The ground-state spin of spins 1/2 and 5/2 on a gyroelongated hexagonal pyramid

Sites 1…6 have spin s = 5/2; sites 7…13 have spin s = 1/2. H = Σ J Sᵢ·Sⱼ over 30 bonds:
J = 2 on the path 1–2–…–7, 1–6, 1–7, 1–8, 1–13, 2–8, 2–9, 2–13, 3–9, 3–10, 3–13, 4–10, 4–11, 4–13, 5–11, 5–12, 5–13, 6–12, 6–13
J = 1 on 7–8, 7–12, 8–9, 9–10, 10–11, 11–12
Without diagonalizing, which total spin from 1/2 to 37/2 has the least energy E(S)? M is the total Sᶻ.

Bounds are rounded outwards (lower ones down, upper ones up). Differences and the percentage come from the printed bounds.

Lieb–Mattis fails on the loop 1–2–8–1, with its 3 antiferromagnetic bonds. A best collinear state turns 2, 4, 6, 7, 9, 11 down and frustrates 9 bonds, for an energy −121.5 + 2×22.5 = −76.5 and |M| = 1/2. A matrix-product state certifies E(1/2) ≤ −93.193. Any sector with a lower bound above that is out.

Split H − 10.8M into solvable pieces and their symmetry images, whose minima add up to a lower bound. S(A) sums the spins on the sites A, and a ⊗ b → c gives the sizes of two spins and of their sum. M′ is a piece's own M:
  0.4 S₁·S(7,8,13) − 0.8M′ is least at 5/2 ⊗ 3/2 → 1: 0.4×(−5.25) − 0.8×1 = −2.9 [6 images]
  0.5 S₇·S(8,12) − 1.7M′ is least at 1/2 ⊗ 1 → 3/2: 0.5×0.5 − 1.7×(3/2) = −2.3; likewise S₈·S(7,9), S₉·S(8,10), S₁₀·S(9,11), S₁₁·S(10,12) and S₁₂·S(7,11)
  0.8 S₁₃·S(1…6) is least at 1/2 ⊗ 15 → 29/2: 0.8×(−8) = −6.4
  0.8 S(1,2,8)² − 4M′ is least at spin 3/2: 0.8×3.75 − 4×(3/2) = −3; likewise S(1,6,7)², S(2,3,9)², S(3,4,10)², S(4,5,11)² and S(5,6,12)²
  0.2 S(1,2,13)² − M′ is least at spin 3/2: 0.2×3.75 − 1×(3/2) = −0.75; likewise S(1,6,13)², S(2,3,13)², S(3,4,13)², S(4,5,13)² and S(5,6,13)²
Bonds in several pieces get their full J: 1.6 + 0.4 = 2 on 1–2, 1–7; 0.8 + 3×0.4 = 2 on 1–13; 2×0.5 = 1 on 7–8 (and bonds equivalent by symmetry). The pieces' fields total 2×4 + 2×1 + 0.8 = 10.8 on 1…6; 4 + 3×1.7 + 2×0.8 = 10.7 on 7…12; 6×1 + 6×0.8 = 10.8 on 13. The field missing on single spins costs at most 6×0.1×(1/2) = 0.3. Subtract the squares' s(s+1) terms, 109.5. The sum is −6×2.9 − 6×2.3 − 6.4 − 6×3 − 6×0.75 − 0.3 − 109.5 = −169.9, so at M = S, E(S) ≥ −169.9 + 10.8S. That reaches −93.193 at S ≈ 7.10, and excludes S ≥ 15/2.

A moment bound minimizes ⟨H⟩ requiring only ⟨O†O⟩ ≥ 0 for spin polynomials O of a given degree (at degree 3, scalars and vectors on connected sites), and that S² acts as S(S+1) in the moments used. Optimality adds two facts about a sector's lowest state: ⟨[H, Sᵢ·Sⱼ×Sₖ]⟩ = 0, and ⟨[O, [H, O]]⟩ ≥ 0 for O = Σ c Sᵢ·Sⱼ. Certified bounds on E(S) (costs are for S = 1/2), with a dash where one wasn't run:
S | multiplets | degree 1 (11 moments, <0.1 s) ≥ | degree 2 (255, 0.2 s) ≥ | + optimality (255, 0.6 s) ≥ | + degree 3 (2047, 7 s) ≥ | trial ≤
1/2 | 24,508 | −113.551 | −94.541 | −94.278 | −93.610 | −93.193
3/2 | 45,808 | −112.721 | −93.419 | −93.192 | −92.544 | −91.868
5/2 | 61,392 | −111.075 | −91.476 | – | – | –
7/2 | 69,872 | −108.625 | −88.347 | – | – | –
9/2 | 71,105 | −105.362 | −83.929 | – | – | –
11/2 | 66,108 | −100.927 | −78.343 | – | – | –
13/2 | 56,743 | −95.156 | −71.525 | – | – | –
The spins not listed are already excluded.

Degree 1 removes none; degree 2 removes S = 5/2 to 13/2; optimality removes S = 3/2. E(1/2) is enclosed to 0.417 (0.45% of 93.193). So the ground state has S = 1/2, as the collinear state suggests. The lowest level of another spin lies between −92.544 + 93.193 = 0.649 and −91.868 + 93.61 = 1.742 higher.

Uncertified, symmetrized ⟨Sᵢ·Sⱼ⟩ at S = 1/2 in the last relaxation (trial state in brackets), for one bond of each symmetry class: −6.99 (−7.05) on 1–2, −0.25 (−0.21) on 1–7, −0.18 (−0.16) on 1–13, −0.26 (−0.29) on 7–8.